Six quantum particles joined as a network of 6 bonds: bounds from springs

Six distinguishable particles of mass 1 move in the three-dimensional continuum at zero total momentum. They are bonded along 15, 16, 23, 24, 34, 45, and H = Σpᵢ²/2mᵢ + Σ_bonds v(r), with ħ = 1. Bound the ground-state energy E for v = −1/r and v = r⁴.

Bounds are rounded outwards (lower ones down, upper ones up), and the constants in their formulas in the safe direction. Percentages come from the printed numbers.

If the kinetic energy is at least Σap², with each p conjugate to its bond, then E is at least the sum of the lowest levels e(a) of ap² + v. The naive split divides each particle's 1/2m equally among its bonds. Any springs kr²/2 on the bonds give a split that wastes nothing: if their ground state has ⟨r²⟩ = (3/2)D on a bond, then a = kD²/2 and p = Σₗ⟨rₗ·r⟩pₗ/⟨r²⟩ (optimized Hall–Post). In the tables D, a and e are rounded down in turn, and sums count each bond of a row. For k = 1 the normal modes' z = ω² solve (z − 3)²(z³ − 6z² + 8z − 2) = 0, and are 0.3249, 1.461, 3, 3, 4.214, so Σω = ΣD ≈ 7.296.
bonds | naive a | D | a
15 | 1/4 + 1/4 = 1/2 | 1.292438 | 0.835197
16 | 1/4 + 1/2 = 3/4 | 1.358162 | 0.922302
23 | 1/4 + 1/4 = 1/2 | 1.154700 | 0.666666
24, 34 | 1/4 + 1/6 = 5/12 | 1.117518 | 0.624423
45 | 1/6 + 1/4 = 5/12 | 1.255256 | 0.787833

For v = −1/r, scaling gives e(a) = −0.25/a. The best springs obey k ∝ 1/D^(3/2), solved by iteration (0.05 s) and rounded.
bond | naive e | e at k = 1 | tuned k | D | a | e
15 | −0.5000 | −0.2994 | 0.46 | 1.9008 | 0.8309 | −0.3009
16 | −0.3334 | −0.2711 | 0.35 | 2.2782 | 0.9082 | −0.2753
23 | −0.5000 | −0.3751 | 0.95 | 1.1744 | 0.6551 | −0.3817
24 (×2) | −0.6000 | −0.4004 | 1 | 1.1338 | 0.6427 | −0.3890
45 | −0.6000 | −0.3174 | 0.58 | 1.6298 | 0.7703 | −0.3246
Summing over bonds gives E ≥ −3.1334 (naive), −2.0638 (k = 1) and −2.0605 (tuned k). Parabolas α + 0.0414 kr²/2 that touch v lie above it, so envelope theory gives Σα + (3/2)Σω ≤ −2.7469 + 9.0009 × √0.0414, and E ≤ −0.9154. A Gaussian with variances sD has ⟨H⟩ ≤ 2.2503/s − 3.9671/√s, so E ≤ −1.7484 at s = 1.29. Write it as exp(−ρ²/4s). Any function of this hyperradius ρ sees at most −0.60008∇² − 14.581/ρ in 15 dimensions, the operator that reproduces those terms, so E ≤ −1.8076. A sum of 50 Gaussians reaches −1.9710 (9.2 s).
Thus −2.0605 ≤ E ≤ −1.9710. Relative to the best upper bound, the three splits fall short by 59%, 4.7% and 4.5%, and the envelope misses by 54%. Tuning the springs closes 4% of the gap left at k = 1.

For v = r⁴, scaling gives e(a) ≥ 3.79967 a^(2/3). The best springs obey k ∝ D, solved by iteration (0.05 s) and rounded.
bond | naive e | e at k = 1 | tuned k | D | a | e
15 | 2.393 | 3.36980 | 0.97 | 1.312442 | 0.835414 | 3.37039
16 | 3.136 | 3.60021 | 1 | 1.359225 | 0.923746 | 3.60396
23 | 2.393 | 2.89968 | 0.9 | 1.221694 | 0.671641 | 2.91409
24 (×2) | 2.119 | 2.77586 | 0.88 | 1.187004 | 0.619950 | 2.76259
45 | 2.119 | 3.24117 | 0.95 | 1.290307 | 0.790823 | 3.24936
Summing over bonds gives E ≥ 14.279 (naive), 18.66258 (k = 1) and 18.66298 (tuned k). Parabolas α + 4.04 kr²/2 that touch v lie below it, so envelope theory gives Σα + (3/2)Σω ≥ −5.307 + 10.570 × √4.04, and E ≥ 15.938. A Gaussian with variances sD has ⟨H⟩ ≤ 2.6426/s + 143.19 s², so E ≤ 18.899 at s = 0.21. Functions of its hyperradius see at most −0.70470∇² + 0.56153 ρ⁴ in 15 dimensions, so E ≤ 18.826. A sum of 50 Gaussians reaches 18.704 (3.1 s).
Thus 18.66298 ≤ E ≤ 18.704. Relative to the best upper bound, the three splits fall short by 24%, 0.22% and 0.22%, and the envelope misses by 15%. Tuning the springs closes under 1% of the gap left at k = 1.